A ground-state mean from energy bounds: an Ising model with transverse fields on some sites on a strip of three triangles

Each site has a spin ½ with Pauli matrices X, Y, Z, and a string is a product of these. Enclose ⟨O⟩ in any ground state, for
  (a) H = −2Z₁Z₂ − 2Z₁Z₃ − Z₂Z₃ − Z₂Z₄ − Z₃Z₄ − 2Z₃Z₅ − 2Z₄Z₅ − 2X₂ − 2X₃ − 2X₅
    O = Z₁Z₂ + Z₁Z₃ + Z₂Z₃ + Z₂Z₄ + Z₃Z₄ + Z₃Z₅ + Z₄Z₅
  (b) H = −2Z₁Z₂ − Z₁Z₃ − Z₂Z₃ − 2Z₂Z₄ − Z₃Z₄ − Z₃Z₅ − 2Z₄Z₅ − 4X₂ − X₃
    O = Z₂Z₃

Bounds are rounded outwards (lower ones down, upper ones up). Percentages come from the rounded numbers as printed.

(a) For an upper bound, take these blocks side by side (unnormalized, with Z = 1 on ↑):
  |↓↑⟩ + 6|↓↓⟩ on sites 1 and 3, with ⟨Z₁⟩ = −1, ⟨X₃⟩ = 12/37, ⟨Z₃⟩ = −35/37, ⟨Z₁Z₃⟩ = 35/37
  |↑⟩ + 4|↓⟩ on site 2, with ⟨X₂⟩ = 8/17, ⟨Z₂⟩ = −15/17
  |↓↑⟩ + 4|↓↓⟩ on sites 4 and 5, with ⟨Z₄⟩ = −1, ⟨X₅⟩ = 8/17, ⟨Z₅⟩ = −15/17, ⟨Z₄Z₅⟩ = 15/17
A term's mean is the product of its parts' means in the blocks. This gives ⟨H⟩ = −2·(−1)·(−15/17) − 2·(35/37) − (−15/17)·(−35/37) − (−15/17)·(−1) − (−35/37)·(−1) − 2·(−35/37)·(−15/17) − 2·(15/17) − 2·(8/17) − 2·(12/37) − 2·(8/17) = −7727/629 ≤ −12.2845.

If K = H + λO has ⟨K⟩ ≥ L in every state, then in a ground state λ⟨O⟩ is at least L minus the trial energy.

For λ = 1/2, K = −(3/2)Z₁Z₂ − (3/2)Z₁Z₃ − (1/2)Z₂Z₃ − (1/2)Z₂Z₄ − (1/2)Z₃Z₄ − (3/2)Z₃Z₅ − (3/2)Z₄Z₅ − 2X₂ − 2X₃ − 2X₅. On any set of mutually anticommuting strings P, Σ⟨P⟩² ≤ 1, because the operator Σ⟨P⟩P has the mean Σ⟨P⟩² and squares to that same number. These inequalities can be added with weights. The weighted sets
  3 × {Z₁Z₂, X₂}
  3 × {Z₁Z₃, X₃}
  1 × {Z₂Z₃, X₂}
  1 × {Z₂Z₄, X₂}
  1 × {Z₃Z₄, X₃}
  1 × {Z₃Z₅, X₃}
  2 × {Z₃Z₅, X₅}
  3 × {Z₄Z₅, X₅}
add up to 3⟨Z₁Z₂⟩² + 3⟨Z₁Z₃⟩² + ⟨Z₂Z₃⟩² + ⟨Z₂Z₄⟩² + ⟨Z₃Z₄⟩² + 3⟨Z₃Z₅⟩² + 3⟨Z₄Z₅⟩² + 5⟨X₂⟩² + 5⟨X₃⟩² + 5⟨X₅⟩² ≤ 15. By Cauchy–Schwarz, with each squared coupling divided by its coefficient in that sum,
  ⟨K⟩² ≤ 15·((9/4)/3 + (9/4)/3 + (1/4)/1 + (1/4)/1 + (1/4)/1 + (9/4)/3 + (9/4)/3 + 4/5 + 4/5 + 4/5) = 369/4,
so ⟨O⟩ ≥ (−√(369/4) + 12.2845)/(1/2) ≥ 5.359.

For λ = −1, K = −3Z₁Z₂ − 3Z₁Z₃ − 2Z₂Z₃ − 2Z₂Z₄ − 2Z₃Z₄ − 3Z₃Z₅ − 3Z₄Z₅ − 2X₂ − 2X₃ − 2X₅. The weighted sets
  3 × {Z₁Z₂, X₂}
  3 × {Z₁Z₃, X₃}
  1 × {Z₂Z₃, X₂}
  1 × {Z₂Z₃, X₃}
  2 × {Z₂Z₄, X₂}
  2 × {Z₃Z₄, X₃}
  3 × {Z₃Z₅, X₅}
  3 × {Z₄Z₅, X₅}
add up to 3⟨Z₁Z₂⟩² + 3⟨Z₁Z₃⟩² + 2⟨Z₂Z₃⟩² + 2⟨Z₂Z₄⟩² + 2⟨Z₃Z₄⟩² + 3⟨Z₃Z₅⟩² + 3⟨Z₄Z₅⟩² + 6⟨X₂⟩² + 6⟨X₃⟩² + 6⟨X₅⟩² ≤ 18. By Cauchy–Schwarz,
  ⟨K⟩² ≤ 18·(9/3 + 9/3 + 4/2 + 4/2 + 4/2 + 9/3 + 9/3 + 4/6 + 4/6 + 4/6) = 360,
so ⟨O⟩ ≤ (√360 − 12.2845) ≤ 6.690.

Hence 5.359 ≤ ⟨O⟩ ≤ 6.690, which is 9.5% of [−7, 7]. Numerically (uncertified) ⟨O⟩ ≈ 6.226.

(b) For an upper bound, take these blocks side by side:
  |↓↑⟩ + 7|↓↓⟩ on sites 1 and 3, with ⟨Z₁⟩ = −1, ⟨X₃⟩ = 7/25, ⟨Z₃⟩ = −24/25, ⟨Z₁Z₃⟩ = 24/25
  |↑↓↓⟩ + 3|↓↓↓⟩ on sites 2, 4 and 5, with ⟨X₂⟩ = 3/5, ⟨Z₂⟩ = −4/5, ⟨Z₄⟩ = ⟨Z₅⟩ = −1, ⟨Z₂Z₄⟩ = 4/5, ⟨Z₄Z₅⟩ = 1
This gives ⟨H⟩ = −2·(−1)·(−4/5) − 24/25 − (−4/5)·(−24/25) − 2·(4/5) − (−24/25)·(−1) − (−24/25)·(−1) − 2 − 4·(3/5) − 7/25 = −11.528.

For λ = 1, K = −2Z₁Z₂ − Z₁Z₃ − 2Z₂Z₄ − Z₃Z₄ − Z₃Z₅ − 2Z₄Z₅ − 4X₂ − X₃. The weighted sets
  3 × {Z₁Z₂, X₂}
  1 × {Z₁Z₃, X₃}
  3 × {Z₂Z₄, X₂}
  1 × {Z₃Z₄, X₃}
  1 × {Z₃Z₅, X₃}
  2 × {Z₄Z₅}
add up to 3⟨Z₁Z₂⟩² + ⟨Z₁Z₃⟩² + 3⟨Z₂Z₄⟩² + ⟨Z₃Z₄⟩² + ⟨Z₃Z₅⟩² + 2⟨Z₄Z₅⟩² + 6⟨X₂⟩² + 3⟨X₃⟩² ≤ 11. By Cauchy–Schwarz,
  ⟨K⟩² ≤ 11·(4/3 + 1 + 4/3 + 1 + 1 + 4/2 + 16/6 + 1/3) = 352/3,
so ⟨O⟩ ≥ (−√(352/3) + 11.528) ≥ 0.695.

For λ = −1, K = −2Z₁Z₂ − Z₁Z₃ − 2Z₂Z₃ − 2Z₂Z₄ − Z₃Z₄ − Z₃Z₅ − 2Z₄Z₅ − 4X₂ − X₃. The weighted sets
  5 × {Z₁Z₂, X₂}
  2 × {Z₁Z₃, X₃}
  5 × {Z₂Z₃, X₂}
  5 × {Z₂Z₄, X₂}
  2 × {Z₃Z₄, X₃}
  2 × {Z₃Z₅, X₃}
  4 × {Z₄Z₅}
add up to 5⟨Z₁Z₂⟩² + 2⟨Z₁Z₃⟩² + 5⟨Z₂Z₃⟩² + 5⟨Z₂Z₄⟩² + 2⟨Z₃Z₄⟩² + 2⟨Z₃Z₅⟩² + 4⟨Z₄Z₅⟩² + 15⟨X₂⟩² + 6⟨X₃⟩² ≤ 25. By Cauchy–Schwarz,
  ⟨K⟩² ≤ 25·(4/5 + 1/2 + 4/5 + 4/5 + 1/2 + 1/2 + 4/4 + 16/15 + 1/6) = 460/3,
so ⟨O⟩ ≤ (√(460/3) − 11.528) ≤ 0.855.

Hence 0.695 ≤ ⟨O⟩ ≤ 0.855, which is 8.0% of [−1, 1]. Numerically ⟨O⟩ ≈ 0.755.